Which solvable potential comes closest to a charge with two screening lengths?

In the continuum in three dimensions, H = −½∇² + V(r) in atomic units, with V(r) = −(12e^(−r) + 2e^(−10r))/r. With n radial nodes, bound the levels (n = 1, ℓ = 0), (n = 0, ℓ = 2), (n = 1, ℓ = 1) and (n = 2, ℓ = 0) by pointwise comparison with solvable potentials. Errors, in brackets, are relative to the binding energy.

Bounds are rounded outwards (lower ones down, upper ones up). Errors and the gap come from the printed numbers.

Let U be V plus the centrifugal term. If U − W ≥ c everywhere, min–max puts each level above c plus W's level, and U − W ≤ c puts it below. Each c is proved in interval arithmetic, for rounded parameters. Only some of the forms tried are listed. On each side the last is the best, leaving aside any that barely improves on a simpler one. Errors are measured from the middle of the node count's interval.

For n = 1, ℓ = 0, U = −(12e^(−r) + 2e^(−10r))/r, and a validated node count gives −9.733 < E < −9.732.
- The Eckart form, W = ½[s(s − 1)α²/sinh²(αr) − bα coth(αr)], has the level ½[−b²/(2n + 2s)² − α²(n + s)²] if b > 2α(n + s)². With α = 1.5, s = 0.98 and b = 26.6: W = −0.02205/sinh²(1.5r) − 19.95 coth(1.5r) and U − W ≥ 16.853, tightest at r ≈ 0.53. Adding ½[−(26.6/3.96)² − 2.97²] ≈ −26.971 gives E ≥ −10.12 (4.0%).
- The Coulomb form, W = ½[s(s − 1)/r² − b/r], has the level ½[−b²/(2n + 2s)²]. With s = 1 and b = 23.5: W = −11.75/r and U − W ≤ 9.242, tightest at r ≈ 0.34. Adding ½[−(23.5/4)²] ≈ −17.258 gives E ≤ −8.01 (18%).
- Eckart, with α = 1, s = 1 and b = 24.7: W = −12.35 coth(r) and U − W ≤ 12.432, tightest at r ≈ 0.29 and ∞. Adding ½[−(24.7/4)² − 2²] ≈ −21.065 gives E ≤ −8.63 (11%).
- From above, the search found no gain from moving s away from 1 in the Coulomb form.
The gap is 15%. This is how far the two best curves lie from U:
r | 0.06 | 0.31 | 0.47 | 0.69 | 0.99
probability inside r | 2% | 16% | 50% | 85% | 98%
Eckart, below | 1.48 | 0.51 | 0.03 | 0.15 | 0.76
Eckart, above | 13.00 | 0.01 | 0.24 | 0.51 | 0.63

For n = 0, ℓ = 2, U = −(12e^(−r) + 2e^(−10r))/r + 3/r², and a validated node count gives −0.3187 < E < −0.3186.
- Eckart, with α = 1, s = 2.92 and b = 22.2: W = 2.8032/sinh²(r) − 11.1 coth(r) and U − W ≥ 11.1, tightest at r ≈ 0.64 and ∞. Adding ½[−(22.2/5.84)² − 2.92²] ≈ −11.4884 gives E ≥ −0.389 (22%).
- Eckart, with α = 0.97, s = 3 and b = 23.3: W = 2.8227/sinh²(0.97r) − 11.3005 coth(0.97r) and U − W ≤ 11.4753, tightest at r ≈ 2.4. Adding ½[−(23.3/6)² − 2.91²] ≈ −11.7742 gives E ≤ −0.298 (6.5%).

For n = 1, ℓ = 1, U = −(12e^(−r) + 2e^(−10r))/r + 1/r², and a validated node count gives −0.8502 < E < −0.8501.
- Eckart, with α = 0.89, s = 1.89 and b = 22.2: W = 0.666195705/sinh²(0.89r) − 9.879 coth(0.89r) and U − W ≥ 9.7953, tightest at r ≈ 0.19 and 1.5. Adding ½[−(22.2/5.78)² − 2.5721²] ≈ −10.6838 gives E ≥ −0.889 (4.6%).
- Eckart, with α = 0.88, s = 2 and b = 22.9: W = 0.7744/sinh²(0.88r) − 10.076 coth(0.88r) and U − W ≤ 10.1025, tightest at r ≈ 0.72 and 4.8. Adding ½[−(22.9/6)² − 2.64²] ≈ −10.7683 gives E ≤ −0.665 (22%).

For n = 2, ℓ = 0, U = −(12e^(−r) + 2e^(−10r))/r, and a validated node count gives −1.190 < E < −1.189.
- Eckart, with α = 1, s = 0.95 and b = 25.6: W = −0.02375/sinh²(r) − 12.8 coth(r) and U − W ≥ 12.346, tightest at r ≈ 1.3. Adding ½[−(25.6/5.9)² − 2.95²] ≈ −13.765 gives E ≥ −1.42 (19%).
- Eckart, with α = 0.85, s = 1 and b = 22.9: W = −9.7325 coth(0.85r) and U − W ≤ 9.733, tightest at r ≈ 0.65 and ∞. Adding ½[−(22.9/6)² − 2.55²] ≈ −10.535 gives E ≤ −0.80 (33%).

By these comparisons, the step from (n = 2, ℓ = 0) up to (n = 1, ℓ = 1) is between −0.09 and 0.76, which leaves their order open.